Lowest energy at 3/2 flux quanta per cell in a square lattice with plane group p4mm

A spinless charge in the infinite plane has H = (−i∇ − A)² + V, with

V = −0.05 C₁ + 0.05 C₂
C₁ = cos x + cos y
C₂ = cos 2x cos y + cos x cos 2y

Lengths are in units of a/2π and energies of (2πħ/a)²/2m, for a square of side a. Reciprocal vectors G = (h, j) have integer entries, and |G|² = h² + j². The field B = curl A is uniform, and B times the cell's area is 2π × 3/2. Bound the bottom E₀ of the spectrum.

Bounds are rounded outwards (lower ones down, upper ones up) unless marked ≈, and the factors exp(−X/2) and √(1 − exp(−X)) below are rounded up. Percentages come from the printed numbers.

The cell's area is 4π², so B ≈ 0.23873241, and without V the Landau levels are (2n + 1)B. Term by term V ≥ −(0.05×2 + 0.05×2) = −0.2, and subdividing the cell proves V ≥ v = −0.101. Hence E₀ ≥ B + v ≥ 0.1377. By the diamagnetic inequality, E₀ is also at least its value with no field, which plane waves put above −0.0028. To mix the two, let K = (−i∇ − A)² ≥ B and write H = 0.9K + (0.1K + V). The bracket is at least the bottom of −0.1∇² + V, which plane waves put above −0.0233. So E₀ ≥ 0.9B − 0.0233 ≥ 0.1915, better than either.

Let P project on the lowest Landau level. It turns a wave exp(iG·r) into exp(−X/2) times a unitary, with X = |G|²/2B. These are the waves of V and V²:

wave | G² | sum of coefficients' sizes ≤ | X | exp(−X/2) ≤
C₁ | 1 | 2 | 2.094 | 0.351
C₂ | 5 | 2 | 10.5 | 0.006
C₃ = cos x cos y | 2 | 1 | 4.19 | 0.124
C₄ = cos 2x + cos 2y | 4 | 2 | 8.38 | 0.016
C₅ = cos 2x cos 2y | 8 | 1 | 16.8 | 0.001
C₆ = cos 3x cos y + cos x cos 3y | 10 | 2 | 20.9 | 0.001
C₇ = cos 4x + cos 4y | 16 | 2 | 33.5 | 0.001
C₈ = cos 3x cos 3y | 18 | 1 | 37.7 | 0.001
C₉ = cos 4x cos 2y + cos 2x cos 4y | 20 | 2 | 41.9 | 0.001

So ‖PVP‖ ≤ 0.1×0.351 + 0.1×0.006 = 0.0357. Each wave leaks out of the level with amplitude √(1 − exp(−X)), so the squared coupling to higher levels is at most (0.1×0.937 + 0.1×1)² ≤ 0.03752. It's also at most ‖PV²P‖, and
V² = 0.00375 + 0.00125 C₃ − 0.000625 C₄ − 0.005 C₅ − 0.00125 C₆ + 0.000625 C₇ + 0.00125 C₈ + 0.000625 C₉
makes that at most 0.00375 + 0.00125×0.124 + 0.00125×0.016 + 0.005×0.001 + 0.0025×0.001 + 0.00125×0.001 + 0.00125×0.001 + 0.00125×0.001 ≤ 0.00394. The two blocks of H are at least B − 0.0357 ≥ 0.20303 and 3B + v ≥ 0.61519. The 2×2 matrix with that diagonal and squared coupling 0.00394 gives E₀ ≥ 0.1936, the best so far. From above, the level's Gaussian state damps each wave by exp(−X). Centred at (0, 0)π, where C₁ ≈ 2.00 and C₂ ≈ 2.00, it gives E₀ ≤ 0.2265.

The unitaries for (1, 0) and (0, 1) commute up to exp(±2πi × 2/3), so they reduce to 3×3 clock and shift matrices, times phases exp(iθ₁) and exp(iθ₂). Now let P keep N levels. At each θ, Ritz's method gives an upper bound. Any E < (2N + 1)B + v is a lower one if no eigenvalue falls below it on subtracting [PV²P − (PVP)²]/[(2N + 1)B + v − E] (Schur). The best state's energy is stationary in θ, so a grid of half-spacing δ misses it by at most ½Σ|V(G)|(|h| + |j|)²δ² ≈ 0.500δ², an allowance that the lower bounds include.

N | (2N + 1)B + v | E₀ ≥ | E₀ ≤ | width/(B − E₀) | allowance for θ | time
1 | 0.62 | 0.2068 | 0.2147 | 31% | 0.00019 | 0.6 s
2 | 1.09 | 0.2110 | 0.2147 | 14% | 2.1×10⁻⁵ | 0.9 s
4 | 2.05 | 0.21239 | 0.21340 | 3.9% | 2.1×10⁻⁵ | 0.6 s
8 | 3.96 | 0.21278 | 0.21303 | 0.97% | 2.3×10⁻⁶ | 1.4 s
20 | 9.69 | 0.2128646 | 0.2128675 | 0.011% | 2.3×10⁻⁶ | 6.3 s

So 0.2128646 ≤ E₀ ≤ 0.2128675, and the lattice lowers the energy by between 0.0258649 and 0.0258679. The lowest level's upper bound alone finds 93% of the proved 0.0258649. At other fields:

flux quanta | B | E₀ | B − E₀
0 | 0 | [−0.0028, −0.0027] | [0.0027, 0.0028]
1 | 0.15915 | [0.1366, 0.1367] | [0.0224, 0.0226]
3/2 | 0.23873241 | [0.2128646, 0.2128675] | [0.0258649, 0.0258679]
4 | 0.63662 | [0.5883, 0.5885] | [0.0481, 0.0484]